Two-mode Dicke model of 4 + 4 qubits with a direct dipole coupling

Qubits with Pauli matrices X, Y, Z form groups of N = 4 and 4, and Σₛ sums over group s. They couple to two untruncated modes through q = a + a†, q′ = b + b† and yₛ = ΣₛXᵢ/√Nₛ. In units of a's quantum,
H = a†a + 2.25b†b + 0.25Σ₁Zᵢ + 0.5Σ₂Zᵢ + 0.6qy₁ + 0.2qy₂ − 0.4q′y₁ + 0.3q′y₂ + 0.5y₁y₂.
Enclose the ground energy E over all spin sectors, and ⟨q²⟩.

Bounds are rounded outwards (lower ones down, upper ones up), and product states' energies are rounded up. Gaps come from the printed numbers.

With |A|² = A†A, a†a = |a − a†|²/4 + q²/4 − 1/2, so the commuting coordinates x = (q, q′, y₁, y₂) have the potential xᵀKx/4, with K = [1, 0, 1.2, 0.4; 0, 2.25, −0.8, 0.6; 1.2, −0.8, 0, 1; 0.4, 0.6, 1, 0]. The qubits' splittings are Δ = 0.5, 1. If each group were an oscillator (Holstein–Primakoff), the squared frequencies would be the eigenvalues of diag(1, 2.25, 0.5, 1)(K + diag(0, 0, 0.5, 1)), so z⁴ − 7.3125z³ + 9.980625z² + 3.455z − 3.468825 = 0 and z ≈ −0.614, 0.512, 2.07, 5.35. A negative root means that ⟨X⟩ = 0 is unstable at large N, so there is no estimate. A product state with ⟨X⟩ = 0.975, −0.682, and each mode in its best Gaussian state, gives E ≤ −4.4483. Ritz's method on 12400 permutation-symmetric states about ⟨X⟩ = 0 gives E ≤ −4.4851, a gain of C ≈ 0.0368.

From below, subtract |A|²/4 for one operator A on each mode and each qubit, as if the ground state were a Gaussian in x.
For a: A = (a − a†) + 0.977q − 0.003q′ + 1.054y₁ + 0.222y₂. Its commutator leaves (0.977 − 1)/2 = −0.0115.
For b: A = 1.5(b − b†) − 0.004q + 1.492q′ − 0.593y₁ + 0.31y₂. Its commutator leaves (2.238 − 2.25)/2 = −0.006.
For a qubit of group 1: A = −icY + 1.495(X − y₁/√4) + (0.151q − 0.056q′ + 0.331y₁ + 0.18y₂)/√4. Its own X has the weight 1.495 + (0.331 − 1.495)/4 = 1.204, so c = 0.5/1.204 ≈ 0.41528 makes the commutator supply 0.25Z. In the sum over the group, Σ(X − y/√N)² = N − y² and its cross terms cancel, so the group costs 4(c² + 1.495²)/4 ≤ 2.4075.
For a qubit of group 2: A = −icY + 1.178(X − y₂/√4) + (0.143q + 0.133q′ + 0.81y₁ + 1.098y₂)/√4. Its own X has the weight 1.178 + (1.098 − 1.178)/4 = 1.158, so c = 1/1.158 ≈ 0.86356, and the cost is 4(c² + 1.178²)/4 ≤ 2.1335.
Let W's rows be the linear forms in x that end each A. What is left of K is
K + diag(0, 0, 1.495², 1.178²) − WᵀW = [0.002205, −0.001664, 0.002059, 0.000152; −0.001664, 0.003102, −0.001276, 0.002192; 0.002059, −0.001276, 0.006799, 0.000882; 0.000152, 0.002192, 0.000882, 0.004296].
That is positive semidefinite, with the nonzero pivots 0.0022, 0.0018, 0.0048, 0.0014, so E ≥ −0.0115 − 0.006 − 2.4075 − 2.1335 = −4.5585.

With more digits, and with parts of W left out:
restriction | lower bound | gap/C | time
no x in the modes' A (adiabatic) | −6.083 | 43 | 10 ms
W diagonal | −6.104 | 44 | 10 ms
no q or q′ in the qubits' A | −4.576 | 2.5 | 10 ms
no y in the modes' A | −5.205 | 20 | 20 ms
no restriction | −4.5515 | 1.8 | 20 ms

Re-optimized squares give H + 0.05q² ≥ −4.3729 and H − 0.05q² ≥ −4.8103. Subtracting E ≤ −4.4851 and dividing shows 2.244 ≤ ⟨q²⟩ ≤ 6.504 in the ground state, where a's vacuum has 1.

With one thing changed, and C taken afresh in each row:
change | product state's ⟨X⟩ | its energy | oscillator estimate | E | gap/C
mode–qubit couplings × 0.25 | 0.818, −0.633 | −3.221 | unstable | [−3.352, −3.311] | 0.46
× 0.5 | 0.896, −0.664 | −3.431 | unstable | [−3.554, −3.494] | 0.95
× 0.75 | 0.949, −0.681 | −3.835 | unstable | [−3.946, −3.876] | 1.7
× 1.5 | 0.993, −0.656 | −6.284 | unstable | [−6.411, −6.353] | 0.84
× 2 | 0.997, 0.687 | −9.082 | unstable | [−9.307, −9.244] | 0.39
each N × 4 | 0.975, −0.682 | −17.793 | unstable | [−17.882, −17.826] | 1.7
each N × 20 | 0.975, −0.682 | −88.966 | unstable | [−89.051, −88.998] | 1.7